Free energy of the lattice gas on the ruby lattice with two types of bond

The infinite ruby lattice has sites A to F in each cell (x,y). With a bare letter meaning cell 0, the bonds of type 1 are the translates of A–D(−1,0), A–E(0,−1), B–D, B–F(0,−1), C–E and C–F(−1,0); those of type 2 are the translates of A–B, A–C, B–C, D–E, D–F and E–F. Each site holds n = 0 or 1 particles. The Boltzmann weight has a factor 6^(nᵢnⱼ) for each bond of type 1, (1/5)^(nᵢnⱼ) for each bond of type 2 and 6^nᵢ for each site. Z sums these weights on a box of N sites with free boundaries. Bound p = lim (ln Z)/N, which is −βf per site.

Bounds are rounded outwards (lower ones down, upper ones up). Gaps and percentages come from the printed numbers.

Give the states 0, 1 independent probabilities (1/9, 8/9) on every site. By Gibbs–Bogoliubov, p is at least any state's entropy plus its mean log weight, here 0.3488 + (64/81) ln 6 + (64/81) ln(1/5) + (8/9) ln 6, so p ≥ 2.0855.

Order the sites by y, then x, then letter, and write the weight as a product of one factor W per site, which depends on that site and on a few earlier ones, its shield. Summing over the last site turns its W into a number R(shield), and so on backwards, so each site multiplies Z by between min R and max R. Moving a positive factor from some sites in one W to their translates in another leaves p unchanged, and can make R more even. Each site is numbered 0, and its shield 1, 2, … is the first k of its list, but always includes those before the semicolon, with which it interacts.
A: D(−1,0), E(0,−1); F(−1,0), F(0,−1), E(1,−1), F(1,−1), E(2,−1), E(−1,0), F(2,−1)
B: A, F(0,−1); F(−1,0), E(1,−1), F(1,−1), E(2,−1), E(−1,0), F(2,−1), F(−2,0)
C: B, A, F(−1,0); E(1,−1), F(1,−1), E(−1,0), E(2,−1), F(2,−1), F(−2,0)
D: B; C, E(1,−1), F(1,−1), E(2,−1), F(−1,0), F(2,−1), E(−1,0), E(3,−1)
E: D, C; F(1,−1), E(1,−1), F(−1,0), E(−1,0), E(2,−1), F(2,−1), F(−2,0)
F: E, D; F(1,−1), E(1,−1), E(2,−1), F(−1,0), F(2,−1), E(−1,0), E(3,−1)

With nothing moved, only the sites that interact with site 0 matter.
A: W = 6^(n₀ + n₀n₁ + n₀n₂), so R(00) = 1 + 6 = 7, R(01) = R(10) = 1 + 36 = 37, R(11) = 1 + 216 = 217.
B: W = 6^(n₀ + n₀n₂) · (1/5)^(n₀n₁), so R(00) = 1 + 6 = 7, R(01) = 1 + 36 = 37, R(10) = 1 + 6/5 = 11/5, R(11) = 1 + 36/5 = 41/5.
C: W = 6^(n₀ + n₀n₃) · (1/5)^(n₀n₁ + n₀n₂), so R(000) = 1 + 6 = 7, R(001) = 1 + 36 = 37, R(010) = R(100) = 1 + 6/5 = 11/5, R(011) = R(101) = 1 + 36/5 = 41/5, R(110) = 1 + 6/25 = 31/25, R(111) = 1 + 36/25 = 61/25.
D: W = 6^(n₀ + n₀n₁), so R(0) = 1 + 6 = 7, R(1) = 1 + 36 = 37.
E: W = 6^(n₀ + n₀n₂) · (1/5)^(n₀n₁), so R(00) = 1 + 6 = 7, R(01) = 1 + 36 = 37, R(10) = 1 + 6/5 = 11/5, R(11) = 1 + 36/5 = 41/5.
F: W = (1/5)^(n₀n₁ + n₀n₂) · 6^n₀, so R(00) = 1 + 6 = 7, R(01) = R(10) = 1 + 6/5 = 11/5, R(11) = 1 + 6/25 = 31/25.
Hence 7 × 11/5 × 31/25 × 7 × 11/5 × 31/25 ≤ e^(6p) ≤ 217 × 37 × 37 × 37 × 37 × 7, and 0.983 ≤ p ≤ 3.629.

At k = 1, move factors from 1 of A to 0 of D; 2 of A to 0 of E; 2 of B to 0 of F; 1 of C to 0 of B; 3 of C to 0 of F; 1 of D to 0 of B; 2 of E to 0 of C; 1 of E to 0 of D; 2 of F to 0 of D and 1 of F to 0 of E.
A: W = 6^(n₀ + n₀n₁ + n₀n₂) · (2/11)^(n₁ + n₂), so R(00) = 1 + 6 = 7, R(01) = R(10) = 2/11 + 72/11 = 74/11, R(11) = 4/121 + 864/121 = 868/121.
B: W = 6^(n₀ + n₀n₂) · (1/5)^(n₀ + n₀n₁ + n₂) · 4^n₀, so R(00) = 1 + 24/5 = 29/5, R(01) = 1/5 + 144/25 = 149/25, R(10) = 1 + 24/25 = 49/25, R(11) = 1/5 + 144/125 = 169/125.
C: W = 6^(n₀ + n₀n₃) · (1/5)^(n₀n₁ + n₀n₂ − n₁ + n₃) · (9/2)^n₀, so R(000) = 28, R(001) = 163/5, R(010) = 1 + 27/5 = 32/5, R(011) = 167/25, R(100) = 32, R(101) = 1 + 162/5 = 167/5, R(110) = 52/5, R(111) = 187/25.
D: W = 6^(n₀ + n₀n₁) · (11/2)^n₀ · (1/4)^(n₀ + n₁) · (2/9)^n₀, so R(0) = 1 + 11/6 = 17/6, R(1) = 1/4 + 11/4 = 3.
E: W = 6^(n₀ + n₀n₂) · (1/5)^(n₀n₁) · (11/2)^n₀ · (2/9)^(n₀ + n₂) · 4^n₁, so R(00) = 1 + 22/3 = 25/3, R(01) = 2/9 + 88/9 = 10, R(10) = 4 + 88/15 = 148/15, R(11) = 8/9 + 352/45 = 392/45.
F: W = (1/5)^(−2n₀ + n₀n₁ + n₀n₂) · 6^n₀ · (9/2)^(n₁ + n₂), so R(00) = 1 + 150 = 151, R(01) = R(10) = 9/2 + 135 = 279/2, R(11) = 81/4 + 243/2 = 567/4.
Hence 74/11 × 169/125 × 32/5 × 17/6 × 25/3 × 279/2 ≤ e^(6p) ≤ 868/121 × 149/25 × 167/5 × 3 × 10 × 151, and 2.027 ≤ p ≤ 2.614.

Next, arbitrary moved factors are optimized for each side separately, the lower one by a local search. The upper bound is then the Markov entropy decomposition, which replaces the entropy per site by that of a site given its shield. Gaps are relative to Δ = p − 1.6346, the gain over uniformly random states, which is 0.493 at the midpoint of the best bounds.
k | shield states | p ≥ | p ≤ | gap/Δ | time
1 | 26 | 2.102 | 2.150 | 9.7% | 0.4 s
2 | 28 | 2.108 | 2.148 | 8.1% | 0.3 s
3 | 48 | 2.117 | 2.135 | 3.7% | 0.5 s
4 | 96 | 2.1255 | 2.1293 | 0.77% | 0.5 s
5 | 192 | 2.12665 | 2.12741 | 0.15% | 0.7 s
6 | 384 | 2.12706 | 2.12734 | 0.057% | 0.9 s
7 | 768 | 2.127092 | 2.127176 | 0.017% | 3 s
8 | 1,536 | 2.127113 | 2.127148 | 0.0071% | 12 s
9 | 3,072 | 2.1271255 | 2.1271351 | 0.0019% | 66 s

The Bethe approximation, 2.12702, lies 0.021% of Δ below the best lower bound. At k = 6, the upper bound is 3.629 with nothing moved, 2.1592 with one-site factors, 2.12815 with pairs and 2.12734 with triples, as with all factors.

The local distribution that attains the k = 9 upper bound has, uncertified, ⟨nᵢnⱼ⟩ = 0.737 on type 1, ⟨nᵢnⱼ⟩ = 0.669 on type 2 and ⟨nᵢ⟩ = 0.831, against 0.790, 0.790 and 0.889 in the product state. With the weight 6^(nᵢ) changed to w^(nᵢ), the bounds on p are these.
w | product state ≥ | k = 6 ≥ | k = 6 ≤
5/2 | 1.359 | 1.4627 | 1.4649
4 | 1.732 | 1.80362 | 1.80454
5 | 1.924 | 1.97826 | 1.97876
6 | 2.085 | 2.12706 | 2.12734
8 | 2.346 | 2.372407 | 2.372489
10 | 2.552 | 2.570586 | 2.570615
20 | 3.212 | 3.21716828 | 3.21716890